Proving Temple's hypothesis for ¹A₁, ³B₂ and ¹B₂ in two electrons on charges 1, 1/2 and 1 (isosceles triangle with apex angle 90°, R = 1.5 bohr)

Two electrons move in the continuum around fixed point charges: X(1) and X(3) are each a distance R from X(2), at an angle of 90°, where R = 1.5. In atomic units Ĥ = h₁ + h₂ + 1/r₁₂, with h = −∇²/2 − 1/r_X(1) − (1/2)/r_X(2) − 1/r_X(3). Energies omit the Coulomb energy among the centres, 2·(1/2)/1.5 + 1/2.121 ≈ 1.138. The point group is C2v, with X(1) at (0, 1.06, −0.21), X(2) at (0, 0, 0.85) and X(3) at (0, −1.06, −0.21). In each of the sectors ¹A₁ (totally symmetric), ³B₂ (transforming like y) and ¹B₂, the levels are E₀ ≤ E₁ ≤ …, with each multiplet counted once. How much repulsion must a bound on E₁ keep for Temple's inequality to bound E₀?

Bounds are rounded outwards (lower ones and ρ down, upper ones up). Gaps and widths come from the printed numbers, and the gaps are rounded up.

For a normalized ψ of K symmetrized correlated Gaussians, λ = ⟨Ĥ⟩ is an upper bound and r = (Ĥ − λ)ψ is the residual. If λ < ρ ≤ E₁, then (Ĥ − E₀)(Ĥ − ρ) ≥ 0, which gives Temple's E₀ ≥ λ − ‖r‖²/(ρ − λ). Even with half its kinetic energy, h is certified to stay above −1.97. So with T the electrons' kinetic energy and any s > 0, Ĥ + c ≥ (T + s)/2 for c = 3.94 + s/2. Dividing the product by Ĥ + c discounts the residual's short wavelengths, and gives the weighted bound E₀ ≥ λ − μ(ρ + c)/(ρ − λ) for a certified μ ≥ 2⟨r|(T + s)⁻¹|r⟩. Both norms are rounded up far enough to cover the rounding of λ.

The states of h below −0.148 are counted by the eigenvalues above 1 of its Birman–Schwinger kernel. Expanding that in 1518 Sturmians, with a bound on the rest, shows that eigenvalue number 31 is at most 0.95, so there are only 30: 13×a₁ + 7×b₂ + 7×b₁ + 3×a₂. Gaussian orbitals |i⟩ approximate those, and 5×a₁ + 2×b₂ + a₂ + 2×b₁ more allow for correlation. Bounds on their residuals prove h ≥ Σ eᵢ|i⟩⟨i| − 0.148(1 − P), where P projects on all 40. These are the main ones used below, with their radius about the centre of charge, their mean inverse distance from each kind of centre (which shows where they sit) and their e:

orbital | √⟨r²⟩ | ⟨1/r_X(1)⟩ | ⟨1/r_X(2)⟩ | e
1a₁ | 1.45 | 0.84 | 0.82 | −1.4478
1b₂ | 2.00 | 0.80 | 0.55 | −0.9398
2a₁ | 2.54 | 0.47 | 0.61 | −0.6827
3a₁ | 3.9 | 0.34 | 0.35 | −0.5131
4a₁ | 4.1 | 0.34 | 0.32 | −0.3791
2b₂ | 4.9 | 0.30 | 0.27 | −0.3759
3b₂ | 4.5 | 0.29 | 0.28 | −0.3550
5a₁ | 4.8 | 0.25 | 0.26 | −0.3300
6a₁ | 5.9 | 0.23 | 0.26 | −0.3157
4b₂ | 9.2 | 0.16 | 0.15 | −0.2056
5b₂ | 7.5 | 0.16 | 0.16 | −0.1992
6b₂ | 9.0 | 0.16 | 0.15 | −0.1978
7b₂ | 7.6 | 0.16 | 0.16 | −0.1954

Without repulsion a configuration has its bare energy, the sum of its e. A state with an electron outside P is only known to lie above −1.4478 − 0.148 = −1.5958, a ceiling on every bound from these orbitals. Bazley's projection restores part of the repulsion: by Cauchy–Schwarz, 1/r₁₂ is at least the operator that is (Q r₁₂ Q)⁻¹ on a set Q of configurations and 0 elsewhere, so that replacement lowers every level. A bound is set either by an eigenvalue of the matrix inside Q or by something left outside. Q starts from the lowest two configurations. Each later step adds the lowest one outside if that holds the bound down, and otherwise the one that gains most at that step. The first few give a certificate: with their bare energies D on a diagonal and a rounded matrix M ≥ Q r₁₂ Q, completing squares in D + M⁻¹ − x leaves as many negative ones as there are eigenvalues below x. That is done with the exact M⁻¹ and shown rounded, without terms under 0.0005, and rounding M and x can leave it a little below the table's row for the same configurations. The conclusions use each table's last row, and not these short certificates. Each table also shows how far below λ the two bounds on E₀ fall with that ρ, rounded up.

¹A₁ has 18·19/2 (a₁⊗a₁) + 9·10/2 (b₂⊗b₂) + 9·10/2 (b₁⊗b₁) + 4·5/2 (a₂⊗a₂) = 271 configurations. With K = 256 (86 s), λ = −2.28455513, ‖r‖² = 0.00492, s = 1, c = 4.44 and μ = 4.41×10⁻⁷.

added to Q | its bare energy | ρ set by | ρ | ρ − λ | Temple gap | weighted gap
nothing |  | 1a₁ 2a₁ | −2.131 | 0.15355513 | 0.0321 | 0.00000664
(1a₁)² | −1.4478 − 1.4478 = −2.8956 | 1a₁ 2a₁ | −2.131 | 0.15355513 | 0.0321 | 0.00000664
1a₁ 2a₁ | −1.4478 − 0.6827 = −2.1305 | 1a₁ 3a₁ | −1.961 | 0.32355513 | 0.0153 | 0.00000338
1a₁ 3a₁ | −1.4478 − 0.5131 = −1.9609 | (1b₂)² | −1.880 | 0.40455513 | 0.0122 | 0.00000280
(1b₂)² | −0.9398 − 0.9398 = −1.8796 | 1a₁ 4a₁ | −1.827 | 0.45755513 | 0.0108 | 0.00000252
1a₁ 4a₁ | −1.4478 − 0.3791 = −1.8269 | 1a₁ 5a₁ | −1.778 | 0.50655513 | 0.00972 | 0.00000232
1a₁ 5a₁ | −1.4478 − 0.3300 = −1.7778 | 1a₁ 6a₁ | −1.764 | 0.52055513 | 0.00946 | 0.00000227
all 271 |  | Q's matrix | −1.713 | 0.57155513 | 0.00861 | 0.00000211

Dropping the repulsion already gives ρ > λ. For the first three, with x = −1.727:

rows of M | rows of M⁻¹, to four decimals | diagonal of D + M⁻¹ − x
1.871  −0.018  −0.480 | 0.5522  0.0042  0.0689 | −0.6164
−0.018  2.472  −0.005 | 0.0042  0.4046  0.0010 | 0.0011
−0.480  −0.005  3.847 | 0.0689  0.0010  0.2685 | 0.0346

The quadratic form is about −0.616(v₁ − 0.007v₂ − 0.112v₃)² + 0.0423(v₃ + 0.036v₂)² + 0.0010v₂². Outside Q nothing is below (1b₂)² at −1.8796, so E₁ ≥ −1.8796.

³B₂ has 18·9 (a₁⊗b₂) + 9·4 (b₁⊗a₂) = 198 configurations. With K = 256 (84 s), λ = −1.97962066, ‖r‖² = 0.00589, s = 1, c = 4.44 and μ = 6.07×10⁻⁷.

added to Q | its bare energy | ρ set by | ρ | ρ − λ | Temple gap | weighted gap
nothing |  | 1a₁ 2b₂ | −1.824 | 0.15562066 | 0.0379 | 0.00001021
1a₁ 1b₂ | −1.4478 − 0.9398 = −2.3876 | 1a₁ 2b₂ | −1.824 | 0.15562066 | 0.0379 | 0.00001021
1a₁ 2b₂ | −1.4478 − 0.3759 = −1.8237 | 1a₁ 3b₂ | −1.803 | 0.17662066 | 0.0334 | 0.00000907
1a₁ 3b₂ | −1.4478 − 0.3550 = −1.8028 | 1a₁ 4b₂ | −1.654 | 0.32562066 | 0.0181 | 0.00000520
1a₁ 4b₂ | −1.4478 − 0.2056 = −1.6534 | 1a₁ 5b₂ | −1.647 | 0.33262066 | 0.0178 | 0.00000510
1a₁ 5b₂ | −1.4478 − 0.1992 = −1.6470 | 1a₁ 6b₂ | −1.646 | 0.33362066 | 0.0177 | 0.00000509
1a₁ 6b₂ | −1.4478 − 0.1978 = −1.6456 | 1a₁ 7b₂ | −1.644 | 0.33562066 | 0.0176 | 0.00000506
all 198 |  | Q's matrix | −1.613 | 0.36662066 | 0.0161 | 0.00000469

Dropping the repulsion already gives ρ > λ. For the first three, with x = −1.615:

rows of M | rows of M⁻¹, to four decimals | diagonal of D + M⁻¹ − x
2.67  −0.40  0.15 | 0.3798  0.0309  −0.0108 | −0.3928
−0.40  4.82  −0.29 | 0.0309  0.2108  0.0128 | 0.0021
0.15  −0.29  4.43 | −0.0108  0.0128  0.2269 | 0.0391

The quadratic form is about −0.393(v₁ − 0.079v₂ + 0.028v₃)² + 0.0394(v₃ + 0.302v₂)² + 0.0009v₂². Outside Q nothing is below 1a₁ 4b₂ at −1.6534, so E₁ ≥ −1.6534.

¹B₂ has 18·9 (a₁⊗b₂) + 9·4 (b₁⊗a₂) = 198 configurations. With K = 256 (78 s), λ = −1.7854649, ‖r‖² = 0.00621, s = 1, c = 4.44 and μ = 1.97×10⁻⁶.

added to Q | its bare energy | ρ set by | ρ | ρ − λ | Temple gap | weighted gap
nothing |  | 1a₁ 2b₂ | −1.824 | −0.0385351 | no bound | no bound
1a₁ 1b₂ | −1.4478 − 0.9398 = −2.3876 | 1a₁ 2b₂ | −1.824 | −0.0385351 | no bound | no bound
1a₁ 2b₂ | −1.4478 − 0.3759 = −1.8237 | 1a₁ 3b₂ | −1.803 | −0.0175351 | no bound | no bound
1a₁ 3b₂ | −1.4478 − 0.3550 = −1.8028 | 1a₁ 4b₂ | −1.654 | 0.1314649 | 0.0473 | 0.0000418
1a₁ 4b₂ | −1.4478 − 0.2056 = −1.6534 | 1a₁ 5b₂ | −1.647 | 0.1384649 | 0.0449 | 0.0000398
1a₁ 5b₂ | −1.4478 − 0.1992 = −1.6470 | 1a₁ 6b₂ | −1.646 | 0.1394649 | 0.0446 | 0.0000395
1a₁ 6b₂ | −1.4478 − 0.1978 = −1.6456 | 1a₁ 7b₂ | −1.644 | 0.1414649 | 0.0439 | 0.0000390
all 198 |  | Q's matrix | −1.597 | 0.1884649 | 0.0330 | 0.0000298

In this order it takes three configurations to lift ρ above λ. For the first three, with x = −1.596:

rows of M | rows of M⁻¹, to four decimals | diagonal of D + M⁻¹ − x
1.834  −0.501  0.202 | 0.5634  0.0576  −0.0221 | −0.2282
−0.501  4.792  −0.288 | 0.0576  0.2154  0.0114 | −0.0123
0.202  −0.288  4.406 | −0.0221  0.0114  0.2287 | 0.0219

The quadratic form is about −0.228(v₁ − 0.252v₂ + 0.097v₃)² + 0.0241(v₃ + 0.244v₂)² + 0.0008v₂². Outside Q nothing is below 1a₁ 4b₂ at −1.6534, so E₁ ≥ −1.6534.

Below, E₀ is enclosed by λ and the smallest gap. Separate Ritz calculations bound E₁ from above. The width of E₀'s enclosure is given relative to the ionization energy (the ion's ground energy, from a separate trial function, less this level's upper bound: −1.447 + 2.284 = 0.837 for ¹A₁, −1.447 + 1.979 = 0.532 for ³B₂, −1.447 + 1.785 = 0.338 for ¹B₂).

sector | leading configurations of E₀ → E₁ (uncertified) | E₀ | width | E₁ | E₁ − E₀
¹A₁ | (1a₁)² (93%) → 1a₁ 2a₁ (73%) | [−2.28455724, −2.28455513] | 0.00025% | [−1.713, −1.704] | [0.571, 0.581]
³B₂ | 1a₁ 1b₂ (97%) → 1a₁ 2b₂ (69%) | [−1.97962535, −1.97962066] | 0.00088% | [−1.613, −1.609] | [0.366, 0.371]
¹B₂ | 1a₁ 1b₂ (77%) → 1a₁ 2b₂ (46%) | [−1.7854947, −1.7854649] | 0.0088% | [−1.597, −1.588] | [0.188, 0.198]

The second Ritz value of ψ's Gaussians, −1.685 in ¹A₁ and −1.603 in ³B₂, is above E₁ and would be a false ρ. The lowest triplet is ³B₂, as the same methods give ³A₁ ≥ −1.7669, ³B₁ ≥ −1.7318 and at least −1.5958 in every other sector.